Six quantum particles joined as a network of 8 bonds: bounds from springs

Six distinguishable particles of mass 1 move in the two-dimensional continuum at zero total momentum. They are bonded along 12, 16, 23, 26, 34, 35, 45, 56, and H = Σpᵢ²/2mᵢ + Σ_bonds v(r), with ħ = 1. Bound the ground-state energy E for v = −1/r and v = r⁴.

Bounds are rounded outwards (lower ones down, upper ones up), and the constants in their formulas in the safe direction. Percentages come from the printed numbers.

If the kinetic energy is at least Σap², with each p conjugate to its bond, then E is at least the sum of the lowest levels e(a) of ap² + v. The naive split divides each particle's 1/2m equally among its bonds. Any springs kr²/2 on the bonds give a split that wastes nothing: if their ground state has ⟨r²⟩ = D on a bond, then a = kD²/2 and p = Σₗ⟨rₗ·r⟩pₗ/⟨r²⟩ (optimized Hall–Post). In the tables D, a and e are rounded down in turn, and sums count each bond of a row. For k = 1 the normal modes' z = ω² solve (z − 1)(z − 3)²(z − 4)(z − 5) = 0, and are 1, 3, 3, 4, 5, so Σω = ΣD ≈ 8.700.
bonds | naive a | D | a
12, 16, 34, 45 | 1/4 + 1/6 = 5/12 | 1.105820 | 0.611418
23, 56 | 1/6 + 1/6 = 1/3 | 1.113880 | 0.620364
26, 35 | 1/6 + 1/6 = 1/3 | 1.024563 | 0.524864

For v = −1/r, scaling gives e(a) = −1/a. The best springs obey k ∝ 1/D^(3/2), solved by iteration (0.05 s) and rounded.
bond | naive e | e at k = 1 | tuned k | D | a | e
12 (×4) | −2.400 | −1.6356 | 0.84 | 1.19339 | 0.59815 | −1.6719
23 (×2) | −3.000 | −1.6120 | 0.83 | 1.20292 | 0.60051 | −1.6653
26 (×2) | −3.000 | −1.9053 | 1 | 1.06479 | 0.56688 | −1.7641
Summing over bonds gives E ≥ −21.600 (naive), −13.5770 (k = 1) and −13.5464 (tuned k). Parabolas α + 0.693 kr²/2 that touch v lie above it, so envelope theory gives Σα + Σω ≤ −10.159 + 8.137 × √0.693, and E ≤ −3.385. A Gaussian with variances sD has ⟨H⟩ ≤ 2.0341/s − 9.3037/√s, so E ≤ −10.638 at s = 0.191. Write it as exp(−ρ²/4s). Any function of this hyperradius ρ sees at most −0.81364∇² − 27.147/ρ in 10 dimensions, the operator that reproduces those terms, so E ≤ −11.182. A sum of 50 Gaussians reaches −12.317 (11 s).
Thus −13.5464 ≤ E ≤ −12.317. Relative to the best upper bound, the three splits fall short by 75%, 10% and 10%, and the envelope misses by 73%. Tuning the springs closes 2% of the gap left at k = 1.

For v = r⁴, scaling gives e(a) ≥ 2.34482 a^(2/3). The best springs obey k ∝ D, solved by iteration (0.05 s) and rounded.
bond | naive e | e at k = 1 | tuned k | D | a | e
12 (×4) | 1.308 | 1.68915 | 0.99 | 1.115472 | 0.615917 | 1.69742
23 (×2) | 1.127 | 1.70558 | 1 | 1.120929 | 0.628240 | 1.71999
26 (×2) | 1.127 | 1.52571 | 0.93 | 1.046425 | 0.509177 | 1.49516
Summing over bonds gives E ≥ 9.740 (naive), 13.21918 (k = 1) and 13.21998 (tuned k). Parabolas α + 2.73 kr²/2 that touch v lie below it, so envelope theory gives Σα + Σω ≥ −3.564 + 8.605 × √2.73, and E ≥ 10.653. A Gaussian with variances sD has ⟨H⟩ ≤ 2.1514/s + 77.441 s², so E ≤ 13.425 at s = 0.24. Functions of its hyperradius see at most −0.86056∇² + 0.64535 ρ⁴ in 10 dimensions, so E ≤ 13.353. A sum of 50 Gaussians reaches 13.282 (2.0 s).
Thus 13.21998 ≤ E ≤ 13.282. Relative to the best upper bound, the three splits fall short by 27%, 0.47% and 0.47%, and the envelope misses by 20%. Tuning the springs closes 1% of the gap left at k = 1.